Proving Temple's hypothesis for ¹Σg⁺, ³Σu⁺ and ¹Σu⁺ in Ne₂¹⁸⁺ at R = 0.8 bohr

Two electrons move in the continuum around fixed nuclei: Ne(1) and Ne(2) are a distance R apart, where R = 0.8. In atomic units Ĥ = h₁ + h₂ + 1/r₁₂, with h = −∇²/2 − 10/r_Ne(1) − 10/r_Ne(2). Energies omit the nuclear repulsion, 100/0.8 = 125. The point group is D∞h, of whose rotations about the z axis only multiples of 45° are used to sort the states. In each of the sectors ¹Σg⁺ (totally symmetric), ³Σu⁺ (transforming like z) and ¹Σu⁺, the levels are E₀ ≤ E₁ ≤ …, with each multiplet counted once. How much repulsion must a bound on E₁ keep for Temple's inequality to bound E₀?

Bounds are rounded outwards (lower ones and ρ down, upper ones up). Gaps and widths come from the printed numbers, and the gaps are rounded up.

For a normalized ψ of K symmetrized correlated Gaussians, λ = ⟨Ĥ⟩ is an upper bound and r = (Ĥ − λ)ψ is the residual. If λ < ρ ≤ E₁, then (Ĥ − E₀)(Ĥ − ρ) ≥ 0, which gives Temple's E₀ ≥ λ − ‖r‖²/(ρ − λ). Even with half its kinetic energy, h is certified to stay above −132. So with T the electrons' kinetic energy and any s > 0, Ĥ + c ≥ (T + s)/2 for c = 264 + s/2. Dividing the product by Ĥ + c discounts the residual's short wavelengths, and gives the weighted bound E₀ ≥ λ − μ(ρ + c)/(ρ − λ) for a certified μ ≥ 2⟨r|(T + s)⁻¹|r⟩. Both norms are rounded up far enough to cover the rounding of λ.

The states of h below −13.3 are counted by the eigenvalues above 1 of its Birman–Schwinger kernel. Expanding that in 1300 Sturmians, with a bound on the rest, shows that eigenvalue number 18 is at most 0.956, so there are only 17: 4×σg + 3×σu + 3×πu + πg + δg. Gaussian orbitals |i⟩ approximate those, and πg + 2×σg + 2×σu + πu more, marked °, allow for correlation. Bounds on their residuals prove h ≥ Σ eᵢ|i⟩⟨i| − 13.3(1 − P), where P projects on all 25. These are the main ones used below, with their radius about the centre of charge and their e:

orbital | √⟨r²⟩ | e
1σg | 0.427 | −62.759
1σu | 0.432 | −62.363
2σg | 0.401 | −29.852
3σg | 0.77 | −22.178
3σu | 0.65 | −16.775
4σg | 0.93 | −15.168
5σu° | 0.60 | −6.096
6σg° | 0.62 | −0.910

Without repulsion a configuration has its bare energy, the sum of its e. A state with an electron outside P is only known to lie above −62.759 − 13.3 = −76.059, a ceiling on every bound from these orbitals. Bazley's projection restores part of the repulsion: by Cauchy–Schwarz, 1/r₁₂ is at least the operator that is (Q r₁₂ Q)⁻¹ on a set Q of configurations and 0 elsewhere, so that replacement lowers every level. A bound is set either by an eigenvalue of the matrix inside Q or by something left outside. Q starts from the lowest two configurations. Each later step adds the lowest one outside if that holds the bound down, and otherwise the one that gains most at that step. The first few give a certificate: with their bare energies D on a diagonal and a rounded matrix M ≥ Q r₁₂ Q, completing squares in D + M⁻¹ − x leaves as many negative ones as there are eigenvalues below x. That is done with the exact M⁻¹ and shown rounded, without terms under 0.0005, and rounding M and x can leave it a little below the table's row for the same configurations. The conclusions use each table's last row, and not these short certificates. Each table also shows how far below λ the two bounds on E₀ fall with that ρ, rounded up.

¹Σg⁺ has 6·7/2 (σg⊗σg) + 5·6/2 (σu⊗σu) + 4·5/2 (πu⊗πu) + 2·3/2 (πg⊗πg) + 1·2/2 (δg⊗δg) = 50 configurations. With K = 128 (19 s), λ = −123.880827, ‖r‖² = 49.3, s = 50, c = 289 and μ = 7.18×10⁻⁶.

added to Q | its bare energy | ρ set by | ρ | ρ − λ | Temple gap | weighted gap
nothing |  | (1σu)² | −124.73 | −0.849173 | no bound | no bound
(1σg)² | −62.759 − 62.759 = −125.518 | Q's matrix | −123.58 | 0.300827 | 164 | 0.003949
(1σu)² | −62.363 − 62.363 = −124.726 | Q's matrix | −120.53 | 3.350827 | 14.8 | 0.000361
1σg 2σg | −62.759 − 29.852 = −92.611 | Q's matrix | −120.44 | 3.440827 | 14.4 | 0.000352
1σu 5σu° | −62.363 − 6.096 = −68.459 | Q's matrix | −120.40 | 3.480827 | 14.2 | 0.000348
1σg 6σg° | −62.759 − 0.910 = −63.669 | Q's matrix | −120.33 | 3.550827 | 13.9 | 0.000342
1σu 3σu | −62.363 − 16.775 = −79.138 | Q's matrix | −120.24 | 3.640827 | 13.6 | 0.000333
all 50 |  | Q's matrix | −119.70 | 4.180827 | 11.8 | 0.000291

In this order it takes one configuration to lift ρ above λ. For the first three, with x = −120.461:

rows of M | rows of M⁻¹, to four decimals | diagonal of D + M⁻¹ − x
0.515  −0.296  0.020 | 2.9040  1.6847  0.1560 | −2.1530
−0.296  0.518  −0.084 | 1.6847  2.9583  0.4015 | −1.3067
0.020  −0.084  0.535 | 0.1560  0.4015  1.9264 | 29.7764

The quadratic form is about 29.776(v₃ + 0.005v₁ + 0.013v₂)² − 2.154(v₁ − 0.781v₂)² + 0.0024v₂². Outside Q nothing is below 1σg 3σg at −84.937, so E₁ ≥ −120.461, against the table's −120.44.

³Σu⁺ has 6·5 (σg⊗σu) + 4·2 (πu⊗πg) = 38 configurations. With K = 64 (6.0 s), λ = −123.843965, ‖r‖² = 68.7, s = 50, c = 289 and μ = 1.87×10⁻⁵.

added to Q | its bare energy | ρ set by | ρ | ρ − λ | Temple gap | weighted gap
nothing |  | 1σu 2σg | −92.22 | 31.623965 | 2.18 | 0.000117
1σg 1σu | −62.759 − 62.363 = −125.122 | 1σu 2σg | −92.22 | 31.623965 | 2.18 | 0.000117
1σu 2σg | −62.363 − 29.852 = −92.215 | Q's matrix | −90.41 | 33.433965 | 2.06 | 0.000112
1σg 3σu | −62.759 − 16.775 = −79.534 | Q's matrix | −90.34 | 33.503965 | 2.06 | 0.000111
1σg 5σu° | −62.759 − 6.096 = −68.855 | Q's matrix | −90.32 | 33.523965 | 2.05 | 0.000111
1σu 4σg | −62.363 − 15.168 = −77.531 | Q's matrix | −90.29 | 33.553965 | 2.05 | 0.000111
1σu 6σg° | −62.363 − 0.910 = −63.273 | Q's matrix | −90.26 | 33.583965 | 2.05 | 0.000111
all 38 |  | Q's matrix | −90.18 | 33.663965 | 2.05 | 0.000111

Dropping the repulsion already gives ρ > λ. For the first three, with x = −90.345:

rows of M | rows of M⁻¹, to four decimals | diagonal of D + M⁻¹ − x
0.812  −0.072  0.045 | 1.2475  0.1481  −0.0520 | −33.5295
−0.072  0.561  −0.130 | 0.1481  1.8792  0.3352 | 0.0092
0.045  −0.130  0.709 | −0.0520  0.3352  1.4752 | 12.2862

The quadratic form is about −33.529(v₁ − 0.004v₂ + 0.002v₃)² + 12.286(v₃ + 0.027v₂)² + 0.0007v₂². Outside Q nothing is below 1σu 3σg at −84.541, so E₁ ≥ −90.345, against the table's −90.34.

¹Σu⁺ has 6·5 (σg⊗σu) + 4·2 (πu⊗πg) = 38 configurations. With K = 128 (17 s), λ = −119.0440665, ‖r‖² = 47.3, s = 50, c = 289 and μ = 7.66×10⁻⁶.

added to Q | its bare energy | ρ set by | ρ | ρ − λ | Temple gap | weighted gap
nothing |  | 1σu 2σg | −92.22 | 26.8240665 | 1.77 | 0.0000562
1σg 1σu | −62.759 − 62.363 = −125.122 | 1σu 2σg | −92.22 | 26.8240665 | 1.77 | 0.0000562
1σu 2σg | −62.363 − 29.852 = −92.215 | Q's matrix | −90.30 | 28.7440665 | 1.65 | 0.0000530
1σg 3σu | −62.759 − 16.775 = −79.534 | Q's matrix | −90.19 | 28.8540665 | 1.64 | 0.0000528
1σg 5σu° | −62.759 − 6.096 = −68.855 | Q's matrix | −90.13 | 28.9140665 | 1.64 | 0.0000527
1σu 6σg° | −62.363 − 0.910 = −63.273 | Q's matrix | −90.08 | 28.9640665 | 1.64 | 0.0000527
1σu 4σg | −62.363 − 15.168 = −77.531 | Q's matrix | −90.01 | 29.0340665 | 1.63 | 0.0000525
all 38 |  | Q's matrix | −89.94 | 29.1040665 | 1.63 | 0.0000524

Dropping the repulsion already gives ρ > λ. For the first three, with x = −90.191:

rows of M | rows of M⁻¹, to four decimals | diagonal of D + M⁻¹ − x
0.220  −0.046  −0.019 | 4.6614  0.4625  0.2229 | −30.2696
−0.046  0.533  −0.144 | 0.4625  2.0331  0.4333 | 0.0091
−0.019  −0.144  0.696 | 0.2229  0.4333  1.5325 | 12.1895

The quadratic form is about −30.270(v₁ − 0.015v₂ − 0.007v₃)² + 12.191(v₃ + 0.036v₂)² + 0.0006v₂². Outside Q nothing is below 1σu 3σg at −84.541, so E₁ ≥ −90.191, against the table's −90.19.

Below, E₀ is enclosed by λ and the smallest gap. Separate Ritz calculations bound E₁ from above. The width of E₀'s enclosure is given relative to the ionization energy (the ion's ground energy, from a separate trial function, less this level's upper bound: −62.757 + 123.880 = 61.123 for ¹Σg⁺, −62.757 + 123.843 = 61.086 for ³Σu⁺, −62.757 + 119.044 = 56.287 for ¹Σu⁺).

sector | leading configurations of E₀ → E₁ (uncertified) | E₀ | width | E₁ | E₁ − E₀
¹Σg⁺ | (1σg)² (58%) → (1σu)² (58%) | [−123.881118, −123.880827] | 0.00048% | [−119.7, −119.005] | [4.180, 4.877]
³Σu⁺ | 1σg 1σu (over 99%) → 1σu 2σg (over 99%) | [−123.844076, −123.843965] | 0.00018% | [−90.18, −90.127] | [33.663, 33.718]
¹Σu⁺ | 1σg 1σu (over 99%) → 1σu 2σg (99%) | [−119.0441189, −119.0440665] | 0.000093% | [−89.94, −89.788] | [29.104, 29.257]

The second Ritz value of ψ's Gaussians, −89.281 in ³Σu⁺ and −89.390 in ¹Σu⁺, is above E₁ and would be a false ρ. The lowest triplet is ³Σu⁺, as the same methods give ³Σg⁺ ≥ −90.577, ³Πu ≥ −87.002, ³Πg ≥ −86.604 and at least −77.664 in every other sector.